Ising model on the stuffed honeycomb lattice, with J₁, J₁′ and J₂′

The infinite stuffed honeycomb lattice consists of the integer points (x, y), of type A where x − y is divisible by 3 and B elsewhere, with metric R² = x² + xy + y². Each site has a spin σ = ±1, and H = Σ J σᵢσⱼ, counting each pair once, with couplings labelled by symmetry class.

class | R² | example | pairs per site
1 | 1 | (0,0) to (1,0), A–B | 2
1′ | 1 | (1,0) to (0,1), B–B | 1
2′ | 3 | (0,0) to (1,1), A–A | 1

Bound the ground-state energy per site, E₀, for (J₁, J₁′, J₂′) = (4, 2, 3), (−4, 3, 2), (6, −6, 7) and (8, 9, 1).

With spatial averages C = ⟨σᵢσⱼ⟩, the energy per site is E = 2J₁C₁ + J₁′C₁′ + J₂′C₂′. An inequality that holds in every state of a small cluster can be averaged over all the cluster's symmetry images. That makes it a linear constraint on these moments in any configuration, periodic or not. Below, a, b, c, … are the values on a cluster's sites, in order, and brackets give the classes of their pairs. Each step adds a constraint that the last optimum violates, and minimizes E again. The steps were picked from a wider search, with the final certificate known.

For (4, 2, 3), E = 8C₁ + 2C₁′ + 3C₂′. Term by term, E ≥ −13 at the moments (C₁, C₁′, C₂′) = (−1, −1, −1).
On the triangle a (0,0), b (1,0), c (1,1) [ab, bc in class 1; ac in 2′], ⟨(a+b+c)²⟩ = 3 + 4C₁ + 2C₂′ ≥ 1, as the sum is odd, so L₁ = 1 + 2C₁ + C₂′ ≥ 0. It was −2 at the last optimum; now linear programming gives E ≥ −7 at (−1, −1, 1).
On the equilateral triangle a (0,0), b (1,0), c (0,1) [ab, ac in 1; bc in 1′], (a+b+c)² ≥ 1 gives L₂ = 1 + 2C₁ + C₁′ ≥ 0. It was −2; now E ≥ −5 at (0, −1, −1).
On (2,−1), (0,0), (1,1) [all pairs in class 2′], (a+b+c)² ≥ 1 gives L₃ = 1 + 3C₂′ ≥ 0. It was −2; now E ≥ −13/3 at (−1/3, −1/3, −1/3).
The certificate is E + 13/3 = 2L₁ + 2L₂ + (1/3)L₃, in which no term is negative. From above, a search of periodic cells suggests σ = −1 only where x + y ≡ 0 mod 2 (6-site cell). Per cell 8 of 12, 4 of 6 and 4 of 6 pairs are antiparallel, which matches the optimum, so E₀ = −13/3.
Relative to the ordering energy (a uniformly random configuration’s energy minus this one’s), 13/3, the gap went 200%, 62%, 15%, 0, and dropping one constraint reopens it to 62% (L₁), 62% (L₂) or 15% (L₃). For general couplings the multipliers are J₁ − J₁′ on L₁, J₁′ on L₂ and (J₁′ + J₂′ − J₁)/3 on L₃. Varying J₂′ alone, the proof holds for J₂′ ≥ 2. Below 2 the structure is beaten by σ = +1 on type A and σ = −1 on type B, with moments (−1, 1, 1).

For (−4, 3, 2), E = −8C₁ + 3C₁′ + 2C₂′. With L₁ to L₃, E ≥ −35/3 at (1, −1, −1/3).
On the sites of L₂, (b+c−a)² ≥ 1 gives L₄ = 1 − 2C₁ + C₁′ ≥ 0. It was −2; now E ≥ −17/3 at (1, 1, −1/3).
On the sites of L₁, (a−b+c)² ≥ 1 gives L₅ = 1 − 2C₁ + C₂′ ≥ 0. It was −4/3; now E ≥ −13/3 at (1/3, −1/3, −1/3).
The certificate is E + 13/3 = (1/3)L₃ + 3L₄ + L₅. Take σ = −1 only where x − y ≡ 0, 1, 5 mod 6 (6-site cell). Per cell 4 of 12, 4 of 6 and 4 of 6 pairs are antiparallel, which matches the optimum, so E₀ = −13/3.
Relative to the ordering energy, 13/3, the gap went 169%, 31%, 0, and dropping one constraint reopens it to 15% (L₃), 108% (L₄) or 31% (L₅). As C₁′ = −1/3 + (1/3)L₃ + L₄ − L₅, any configuration within ε of E₀ has −1/3 − ε ≤ C₁′ ≤ −1/3 + ε.

For (6, −6, 7), E = 12C₁ − 6C₁′ + 7C₂′. With L₁ to L₅, E ≥ −37/3 at (−1/3, 1, −1/3).
The certificate is E + 37/3 = 6L₁ + (1/3)L₃ + 6(1 − C₁′). Take σ = +1 only at (0,0), (2,2), with periods (3,0), (0,3) (9-site √3×√3 cell). Per cell 12 of 18, 0 of 9 and 6 of 9 pairs are antiparallel, which matches the optimum, so E₀ = −37/3.
Relative to the ordering energy, 37/3, dropping one constraint reopens the gap to 65% (L₁) or 5.4% (L₃). The simpler choice of σ = +1 on type A and σ = −1 on type B has moments (−1, 1, 1), so the certificate's nonzero term is L₃ = 4, and it lies (1/3)·4 = 4/3 above the lower bound.

For (8, 9, 1), E = 16C₁ + 9C₁′ + C₂′. With L₁ to L₅, E ≥ −28/3 at (0, −1, −1/3).
The certificate is E + 28/3 = 8L₂ + (1/3)L₃ + (1 + C₁′). Take σ = −1 only where x − y ≡ 0, 1, 4 mod 6 (6-site cell). Per cell 6 of 12, 6 of 6 and 4 of 6 pairs are antiparallel, which matches the optimum, so E₀ = −28/3.
Relative to the ordering energy, 28/3, dropping one constraint reopens the gap to 157% (L₂) or 7.1% (L₃). For general couplings the multipliers are J₁ on L₂, J₂′/3 on L₃ and J₁′ − J₁ on (1 + C₁′). Varying J₂′ alone, the proof holds for J₂′ ≥ 0. Below 0 the structure is beaten by σ = −1 only where x − y ≡ 2 mod 3 (3-site cell), with moments (0, −1, 1).

The searches whose results were kept took under 0.01 s, with candidate clusters and inequalities already listed.